Casimir bounds for Mn₁₁ as an 11-site fragment of the face-centred cubic lattice

Sites 1…7, 10, 11 are Mn²⁺ (s = 5/2); sites 8, 9 are Mn³⁺ (s = 2). H = Σ J Sᵢ·Sⱼ over 24 bonds (model values, cm⁻¹):
J = 6 on 2–9, 3–8, 3–9, 4–8, 7–8, 7–9, 8–10, 9–10
J = 3 on 1–2, 1–6, 1–7, 2–3, 2–6, 2–7, 3–4, 3–7, 3–10, 4–5, 4–10, 4–11, 5–10, 5–11, 6–7, 10–11
Bound E₀, the lowest of its 2.5×10⁸ energies, by splitting H into solvable pieces.

Bounds, including those in the coupled state's steps, are rounded outwards (lower ones down, upper ones up). Gaps, the slack and its shares come from the printed numbers.

If H is a sum of pieces, E₀ is at least the sum of their lowest eigenvalues. S(A) sums the spins on the sites A, so S(A)² = Σ s(s+1) + 2Σ Sᵢ·Sⱼ. Two such spins of sizes a and b, coupled to c (written a ⊗ b → c), have S(A)·S(B) = [c(c+1) − a(a+1) − b(b+1)]/2. Images are under the 8 symmetries generated by (5 11) and (1 5)(2 4)(6 11)(7 10)(8 9).

Minimizing each bond, E₀ ≥ −16×3×(5/2)×(5/2 + 1) − 8×6×2×(5/2 + 1) = −756. That would need S₃·S(2,4,7,8,9,10) = −4×8.75 − 2×7 = −49, below its minimum −37.5.

A star is a site with some of its neighbours. A linear program shares the couplings among stars:
  1.5 S₃·S(2,4,7,8,9,10) ≥ −1.5×(5/2)×(14 + 1) = −56.25
  1.5 S₇·S(1,2,3,6,8,9) ≥ −1.5×(5/2)×(14 + 1) = −56.25; likewise S₁₀·S(3,4,5,8,9,11)
  1.5 S₂·S(1,3,6,7,9) ≥ −1.5×(5/2)×(12 + 1) = −48.75; likewise S₄·S(3,5,8,10,11)
  4.5 S₈·S(3,4,7,10) ≥ −4.5×2×(10 + 1) = −99; likewise S₉·S(2,3,7,10)
  1.5 S₁·S(2,6,7) ≥ −1.5×(5/2)×(15/2 + 1) = −31.875; likewise S₅·S(4,10,11), S₆·S(1,2,7) and S₁₁·S(4,5,10)
Pairs in several pieces get their full J: 2×1.5 = 3 on 1–2, 1–6, 1–7, 2–3, 2–7, 3–7; 4.5 + 1.5 = 6 on 2–9, 3–8, 7–8, 7–9 (and pairs equivalent by symmetry). So E₀ ≥ −56.25 − 2×56.25 − 2×48.75 − 2×99 − 4×31.875 = −591.75. No weights do better: ⟨Sᵢ·Sⱼ⟩ = −7.5 on 1–2, 2–6, 4–5, 4–11; −6.625 on 1–6, 5–11; −7.125 on 1–7, 5–10, 6–7, 10–11; −6.25 on 2–3, 2–7, 3–4, 3–7, 3–8, 3–9, 3–10, 4–10; −5 on 2–9, 4–8, 7–8, 9–10; −5.75 on 7–9, 8–10 obeys all such inequalities at this energy. But it makes S(1,2,6,7)² = 35 + 2×(−2×7.5 − 6.625 − 2×7.125 − 6.25) = −49.25, below its minimum 0.

Adding triangles and tetrahedra:
  1.5 S(1,2,6,7)² ≥ 0; likewise S(4,5,10,11)²
  3 S₈·S(4,7,10) ≥ −3×2×(15/2 + 1) = −51; likewise S₉·S(2,7,10)
  1.5 S(2,3,9)² ≥ 0; likewise S(3,4,8)²
  0.75 S(3,7,8)² ≥ 0; likewise S(3,9,10)²
  0.75 S(3,7,9)² ≥ 0; likewise S(3,8,10)²
  1.5 S₈·S(7,10) ≥ −1.5×2×(5 + 1) = −18; likewise S₉·S(7,10)
Pairs in several pieces get their full J: 2×3 = 6 on 2–9; 2×1.5 = 3 on 3–7; 3 + 2×1.5 = 6 on 3–8, 7–8, 7–9 (and pairs equivalent by symmetry). Subtract the squares' s(s+1) terms, 24×8.75 + 6×6 = 246. So E₀ ≥ −2×51 − 2×18 − 246 = −384. Bicliques such as S(2,7)·S(1,3,6,9) gain nothing.

S(A)², S(B)² and S(A)·S(B) commute, so mixed pieces are solvable too, bonded or not:
  6 S₈·S(3,4,7,10) + 0.75 S(3,4,7,10)² is least at 2 ⊗ 8 → 6: 6×(−18) + 0.75×72 = −54 [2 images]
  3 S(1,6)·S(2,7) + 1.5 S(1,6)² + 0.75 S(2,7)² is least at 5 ⊗ 5 → 0: 3×(−30) + 1.5×30 + 0.75×30 = −22.5 [2 images]
  1.5 S₂·S₃ ≥ −1.5×(5/2)×(5/2 + 1) = −13.125; likewise S₃·S₄
  −1.5 S₂·S₁₀ ≥ −1.5×(5/2)×(5/2) = −9.375; likewise S₄·S₇
  −3 S₇·S₁₀ ≥ −3×(5/2)×(5/2) = −18.75
Pairs in several pieces get their full J: 2×1.5 = 3 on 2–3, 2–7, 3–7; 1.5 − 1.5 = 0 on 2–10; 2×1.5 − 3 = 0 on 7–10 (and pairs equivalent by symmetry). Subtract the squares' s(s+1) terms, 15×8.75 = 131.25. So E₀ ≥ −2×54 − 2×22.5 − 2×13.125 − 2×9.375 − 18.75 − 131.25 = −348.

Any state's mean energy bounds E₀ from above. A collinear state with 2, 4, 7, 10 down frustrates 1–6, 2–7, 3–8, 3–9, 4–10, 5–11 and gives −6×30 − 12×18.75 + 4×18.75 + 2×30 = −270. In a coupled state Sᵢ acts as gᵢS(A) (projection theorem), with g = 1 at first. Joining A to B adds the energy K times the product S(A)·S(B), where K = Σ J gᵢgⱼ over the bonds between them:
  Align S(3,9) to 9/2: g = 4/9 for s = 2 and 5/9 for s = 5/2, inner bonds 6×5 = 30.
  Align S(4,7,10) to 15/2: g = 1/3, inner bonds 3×6.25 = 18.75.
  S₅ with S₁₁, 5/2 ⊗ 5/2 → 4: product (20 − 8.75 − 8.75)/2 = 1.25, K = 3, energy 3.75; g scales by 1/2 and 1/2.
  S₁ with S₆, 5/2 ⊗ 5/2 → 4: product (20 − 8.75 − 8.75)/2 = 1.25, K = 3, energy 3.75; g scales by 1/2 and 1/2.
  S(1,6) with S(3,9), 4 ⊗ 9/2 → 17/2: product (80.75 − 20 − 24.75)/2 = 18, K = 0, energy 0; g scales by (20 + 18)/80.75 = 8/17 and 9/17.
  S(1,3,6,9) with S₂, 17/2 ⊗ 5/2 → 6: product (42 − 80.75 − 8.75)/2 = −23.75, K = 2×3×(4/17) + 3×(5/17) + 6×(4/17) = 63/17, energy −5985/68; g scales by (80.75 − 23.75)/42 = 19/14 and −5/14.
  S(1,2,3,6,9) with S(5,11), 6 ⊗ 4 → 10: product (110 − 42 − 20)/2 = 24, K = 0, energy 0; g scales by (42 + 24)/110 = 3/5 and 2/5.
  S(4,7,10) with S₈, 15/2 ⊗ 2 → 11/2: product (35.75 − 63.75 − 6)/2 = −17, K = 3×6×(1/3) = 6, energy −102; g scales by (63.75 − 17)/35.75 = 17/13 and −4/13.
  S(1,2,3,5,6,9,11) with S(4,7,8,10), 10 ⊗ 11/2 → 9/2: product (24.75 − 110 − 35.75)/2 = −60.5, K = 2×3×(114/595)×(17/39) + 3×(−3/14)×(17/39) + 3×3×(57/238)×(17/39) + 6×(−4/13)×(57/238) + 4×3×(1/5)×(17/39) + 2×6×(114/595)×(17/39) = 4280/1547, energy < −167.38.
So E₀ ≤ 30 + 18.75 + 2×3.75 − 5985/68 − 102 − 167.38 < −301.14, with S = 9/2.

method | certified E₀ | relative gap to −311.70
24 bonds | ≥ −756.00 | 143%
+ 261 stars | ≥ −591.75 | 90%
+ 22 triangles and tetrahedra | ≥ −384.00 | 23%
+ 45 bicliques | ≥ −384.00 | 23%
9 pieces as above | ≥ −348.00 | 12%
best mixed pieces found on pairs, ≤ 6 connected sites, stars or bicliques (0.3 s) | ≥ −328.96 | 5.5%
SDP, ⟨O†O⟩ ≥ 0 for O linear in the spins (21 moments, <0.1 s) | ≥ −389.33 | 25%
SDP, O quadratic (442 moments, 0.2 s) | ≥ −314.39 | 0.86%
collinear | ≤ −270.00 | 13%
coupled | ≤ −301.14 | 3.4%
matrix-product state (80 multiplets kept, S = 9/2, 6 s) | ≤ −311.70 | 0

Uncertified ⟨Sᵢ·Sⱼ⟩, averaged over images, in the matrix-product state (coupled state in brackets): −6.29 (−5.43) on 1–2, 3.75 (1.25) on 1–6, −5.96 (−5.16) on 1–7, −5.03 (−6.65) on 2–3, 5.89 (5.95) on 2–7, −4.91 (−5.63) on 2–9, −3.55 (−6.32) on 3–7, 1.38 (4.73) on 3–8, −5.38 (−5.36) on 7–8, −5.35 (−5.36) on 7–9. The last split's slack, −311.7 + 348 = 36.3, divides among its pieces by how far their means in that state (from unrounded correlations) exceed their minima:
piece | mean | minimum | share with images
3 S(1,6)·S(2,7) + 1.5 S(1,6)² + 0.75 S(2,7)² | −14.04 | −22.5 | 47%
1.5 S₂·S₃ | −7.55 | −13.125 | 31%
6 S₈·S(3,4,7,10) + 0.75 S(3,4,7,10)² | −51.1 | −54 | 16%
−1.5 S₂·S₁₀ | −8.43 | −9.375 | 5%
−3 S₇·S₁₀ | −18.23 | −18.75 | 1%